Slowest relaxation of a stirred mixture of 4 species

N particles react by
2A ⇌ 2B, k = 1 forward, 1 back
A + C ⇌ B + C, k = 1 forward, 1 back
A + D ⇌ B + D, k = 1 forward, 1 back
B + D ⇌ 2C, k = 1 forward, 4 back
at rates k·nn′/N, or k·n(n − 1)/N for like reactants. Bound the master equation's least nonzero decay rate Δ, over all compositions, as N → ∞.

All bounds are rounded outwards (lower ones down, upper ones up). The percentage width comes from the printed bounds.

Write dp/dt = −Hp/N. Detailed balance holds at A:B:C:D = 2:2:1:2, so H is similar to a sum of positive terms hᵢⱼ, one for each pair of particles. It conserves n(C) + 2n(D). Two particles: H = [[2,−2], [−2,2]] on AA,BB; H = [[1,−1], [−1,1]] on AC,BC; H = [[1,−1,0], [−1,2,−8], [0,−1,8]] on AD,BD,CC; and H = 0 on any other pair. So a pair term has norm at most 9.141.

Upper bounds. The fractions obey a′ = −2a² − ac − ad + 2b² + bc + bd, b′ = 2a² + ac + ad − 2b² − bc − 2bd + 4c², c′ = 2bd − 8c², d′ = −bd + 4c². Near an equilibrium, linear observables are eigenfunctions up to an error of order 1/√N, so each nonzero eigenvalue x of the linearized dynamics is at least Δ. Among the species present, its matrix is minus the Jacobian. For absent species it is instead minus the rate matrix of one such particle in that background, which counts as lost when a reaction leaves two of them. A search for equilibria with low x gave these examples. By composition A:B:C:D,
0:0:0:1 has [[1,−1,0,0], [−1,2,0,0], [0,0,0,0], [0,0,0,0]], x²(x² − 3x + 1) = 0, so Δ ≤ (3 − √5)/2 ≤ 0.381967.
1:1:0:0 has [[4,−4,0,0], [−4,4,0,0], [0,0,0,0], [0,0,0,1]]/2, x²(2x − 1)(x − 4) = 0, so Δ ≤ 1/2.
36:36:3:1 has [[148,−148,0,0], [−148,149,−24,36], [0,−2,48,−72], [0,1,−24,36]]/76, x²(1444x² − 7239x + 6253) = 0, so Δ ≤ 1.110.
2:2:1:2 has [[11,−11,0,0], [−11,13,−8,2], [0,−4,16,−4], [0,2,−8,2]]/7, x²(49x² − 294x + 418) = 0, so Δ ≤ (21 − √23)/7 ≤ 2.315.
1:1:1:4 has [[9,−9,0,0], [−9,13,−8,1], [0,−8,16,−2], [0,4,−8,1]]/7, x²(49x² − 273x + 342) = 0, so Δ ≤ (39 − 3√17)/14 ≤ 1.903.

Lower bounds. H² sums products of pair terms that coincide (≥ 0), share one particle (T) or are disjoint (R ≥ 0). If T + tR ≥ κH for n particles and some fixed t, averaging over the n-subsets of N particles gives T + tR(n − 3)/(N − 3) ≥ κH(N − 2)/(n − 2). For large N the left side is at most H², so Δ ≥ κ/(n − 2). For n = 3, κ is the least generalized eigenvalue away from the zero mode. On the classes of connected states on which H acts, leaving out repeated spectra:
AAA,ABB: H = [[6,−2], [−6,2]], T = [[24,−8], [−24,8]], κ = 4
AAC,ABC,BBC: H = [[4,−1,−2], [−2,2,−2], [−2,−1,4]], T = [[10,−2,−6], [−4,4,−4], [−6,−2,10]], (κ − 2)(3κ − 8) = 0, κ = 2
AAD,ABD,ACC,BBD,BCC: H = [[4,−1,0,−2,0], [−2,3,−8,−2,0], [0,−1,10,0,−2], [−2,−1,0,6,−8], [0,0,−2,−2,10]], T = [[10,−2,0,−10,16], [−4,6,−24,−8,24], [0,−3,36,6,−36], [−10,−4,24,24,−48], [4,3,−36,−12,44]], κ(20κ³ − 230κ² + 755κ − 736) = 0, κ = 0
ACD,BCD,CCC: H = [[2,−2,0], [−2,3,−24], [0,−1,24]], T = [[4,−5,24], [−5,22,−408], [1,−17,384]], 2κ² − 36κ + 63 = 0, κ = (18 − 3√22)/2
ADD,BDD,CCD: H = [[2,−2,0], [−2,4,−8], [0,−2,8]], T = [[4,−6,8], [−6,10,−16], [2,−4,8]], κ² − 3κ + 1 = 0, κ = (3 − √5)/2
That proves nothing.
For n = 4, t = 1, κ is the least generalized eigenvalue away from the zero mode. On the worst classes of connected states on which H acts:
AAAC,AABC,ABBC,BBBC: H = [[9,−1,−2,0], [−3,5,−2,−6], [−6,−2,5,−3], [0,−2,−1,9]], T + R = [[66,−8,−18,12], [−24,30,−4,−54], [−54,−4,30,−24], [12,−18,−8,66]], (κ − 4)(5κ − 32)(3κ − 26) = 0, κ = 4
AAAD,AABD,AACC,ABBD,ABCC,BBBD,BBCC: H = [[9,−1,0,−2,0,0,0], [−3,6,−8,−2,0,−6,0], [0,−1,14,0,−2,0,−2], [−6,−2,0,7,−8,−3,0], [0,0,−4,−2,12,0,−4], [0,−2,0,−1,0,12,−8], [0,0,−2,0,−2,−3,14]], T + R = [[66,−8,0,−22,16,12,0], [−24,38,−80,−8,24,−78,64], [0,−10,128,6,−44,12,−40], [−66,−8,48,48,−72,−36,48], [12,6,−88,−18,96,18,−88], [12,−26,32,−12,24,120,−128], [0,8,−40,6,−44,−48,144]], κ = 0.4575
AACD,ABCD,ACCC,BBCD,BCCC: H = [[6,−2,0,−2,0], [−4,5,−24,−4,0], [0,−1,27,0,−3], [−2,−2,0,8,−24], [0,0,−3,−2,27]], T + R = [[32,−13,24,−12,48], [−26,46,−528,−34,144], [2,−22,540,10,−156], [−12,−17,120,86,−600], [4,6,−156,−50,564]], 83κ⁴ − 4255κ³ + 71457κ² − 449677κ + 938276 = 0, κ = 4.785
AADD,ABDD,ACCD,BBDD,BCCD,CCCC: H = [[6,−2,0,−2,0,0], [−4,6,−8,−4,0,0], [0,−2,11,0,−3,0], [−2,−2,0,10,−8,0], [0,0,−3,−4,12,−48], [0,0,0,0,−1,48]], T + R = [[32,−14,8,−16,16,0], [−28,38,−56,−44,48,0], [4,−14,68,20,−62,96], [−16,−22,40,84,−96,384], [8,12,−62,−48,144,−2400], [0,0,2,4,−50,1920]], 65κ⁵ − 4112κ⁴ + 71425κ³ − 484486κ² + 1264556κ − 748904 = 0, κ = 0.8203
ACDD,BCDD,CCCD: H = [[3,−3,0], [−3,5,−24], [0,−2,24]], T + R = [[12,−16,48], [−16,54,−456], [4,−38,408]], 3κ² − 63κ + 196 = 0, κ = (63 − 7√33)/6
ADDD,BDDD,CCDD: H = [[3,−3,0], [−3,6,−8], [0,−3,8]], T + R = [[12,−18,16], [−18,30,−32], [6,−12,16]], κ² − 6κ + 4 = 0, κ = 3 − √5
So Δ ≥ 0.228.

Lower bounds on Δ as n grows. Knabe's version uses only the n-particle gap ε and the pair term's norm, and the other columns are κ/(n − 2):
n | largest matrix | gap ε of H ≥ | Knabe (ε − 9.141)/(n − 2) | t = 0 | t = 1 | t = 100 | seconds
3 | 5 | 3.394 | none | none | none | none | 0.02
4 | 7 | 4.594 | none | 0.217 | 0.228 | 0.247 | 0.06
5 | 9 | 5.527 | none | 0.297 | 0.315 | 0.336 | 0.08
7 | 15 | 6.917 | none | 0.365 | 0.381965 | 0.381965 | 0.1
10 | 26 | 8.486 | none | 0.381965 | 0.381965 | 0.381965 | 0.2
15 | 51 | 10.68 | 0.118 | 0.381965 | 0.381965 | 0.381965 | 0.3
25 | 126 | 14.7 | 0.241 | 0.381965 | 0.381965 | 0.381965 | 1

So 0.381965 ≤ Δ ≤ 0.381967, a width of under 0.001% of the upper bound. A worst state (uncertified) at n = 25, t = 100 has mean composition 2:<1:3:95%, against 0:0:0:100% for the best equilibrium above.